Proving the ground-state spin of a triangular prism as the repulsion varies

The six sites have one orbital each, and the nine bonds are 1–2–3, 4–5–6, 1–3, 1–4, 2–5, 3–6 and 4–6. The Hamiltonian is H = −t Σ hᵢⱼ + U Σ nᵢ↑nᵢ↓ + V Σ (nᵢ − 1)(nⱼ − 1), where hᵢⱼ = Σσ (c†ᵢσ cⱼσ + h.c.) hops along a bond. Here t = 1 and V = 2 on the bonds, so energies are in units of t.

E(S) is the finite model's lowest energy with six electrons and total spin S. Which spin is lowest at each point of 1.5 ≤ U ≤ 12?

Lower bounds are rounded down, intervals where the spin is proved are rounded inwards, and those that contain a crossing outwards. Percentages come from the printed intervals.

The one-electron levels are −3, −1, 0 (twice) and 2 (twice), so six free electrons leave an open shell, with two in the two orbitals at 0. Values on a grid prove nothing in between, but each E is a minimum of functions linear in U, and so is concave. It therefore lies above the chord through any two lower bounds, between their points, and below the straight line ⟨H(U)⟩ of any one trial state, whose slope is that state's number of doubly occupied sites. The lower bounds below come from verified Cholesky factorizations (the numbers of multiplets are 175 for S = 0 and 189 for S = 1; 0.6 s in all), and the lines from the lowest state at each point, rounded upwards.

U | E(0) ≥ | line above E(0) | E(1) ≥ | line above E(1) | other spins ≥
1.5 | −9.7799 | −13.1657 + 2.2573U | −9.2685 | −11.7563 + 1.6587U | −4.8858
2.42 | −7.7944 | −12.7451 + 2.0458U | −7.7922 | −11.5284 + 1.544U | −4.1850
2.5 | −7.6316 | −12.6884 + 2.0228U | −7.6691 | −11.4987 + 1.5319U | −4.1270
3 | −6.7359 | −11.3404 + 1.5349U | −6.9236 | −11.2666 + 1.4478U | −3.7767
4 | −5.3642 | −10.1898 + 1.2065U | −5.5792 | −10.4996 + 1.2302U | −3.1456
5 | −4.3156 | −8.8148 + 0.8999U | −4.4799 | −9.3037 + 0.9648U | −2.6171
6 | −3.6447 | −6.7023 + 0.5097U | −3.6447 | −7.9263 + 0.7137U | −2.1914
6.01 | −3.6396 | −6.6943 + 0.5083U | −3.6375 | −7.9129 + 0.7114U | −2.1876
8 | −2.8336 | −5.4193 + 0.3233U | −2.5798 | −5.7017 + 0.3903U | −1.5965
12 | −1.9209 | −3.8367 + 0.1597U | −1.6222 | −3.3594 + 0.1448U | −0.9944

The lines above E(0) from U = 8 and 12 meet at U ≈ 9.6736, at a height of −2.2918. The nearest rival chord, under E(1), is at −2.1791 there and clears both ends too, so S = 0 on that whole interval. Between U = 2.42 and 2.5, the chord under E(1) minus the line −12.7451 + 2.0458U above E(0) goes from 0.002064 to −0.0385, which gives S = 0 from 2.42 up to 2.424. Between U = 5 and 6, the chord under E(0) minus the line −9.3037 + 0.9648U above E(1) goes from 0.1641 to −0.1298, which gives S = 1 from 5 up to 5.558. The points were chosen one at a time, each near the middle of a long stretch that was still open. Using every interval's chords and the lines from its two ends, they decide this much:

point added | proved | share of the range left open
1.5 and 12 | S = 0 on (1.5, 1.83) and (11.48, 12) | 92%
8 | S = 0 on (1.5, 1.91) and (7.65, 12) | 55%
4 | S = 0 on (1.5, 2.15) and (7.41, 12); S = 1 on (3.6, 4.35) | 43%
6 | S = 0 on (1.5, 2.15) and (6.03, 12); S = 1 on (3.6, 4.57) | 28%
3 | S = 0 on (1.5, 2.23) and (6.03, 12); S = 1 on (2.68, 4.57) | 18%
5 | S = 0 on (1.5, 2.23) and (6.03, 12); S = 1 on (2.68, 5.98) | 4.8%
2.5 | S = 0 on (1.5, 2.41) and (6.03, 12); S = 1 on (2.44, 5.98) | 0.76%
2.42 | S = 0 on (1.5, 2.424) and (6.027, 12); S = 1 on (2.426, 5.985) | 0.42%
6.01 | S = 0 on (1.5, 2.424) and (6.001, 12); S = 1 on (2.426, 5.985) | 0.17%

The singlet and the triplet cross somewhere in 2.424 ≤ U ≤ 2.426. At U = 2.42 their lines' slopes are 2.0458 and 1.544, so raising U favours the triplet. The triplet and the singlet cross somewhere in 5.985 ≤ U ≤ 6.001. At U = 6 their lines' slopes are 0.7137 and 0.5097, so raising U favours the singlet.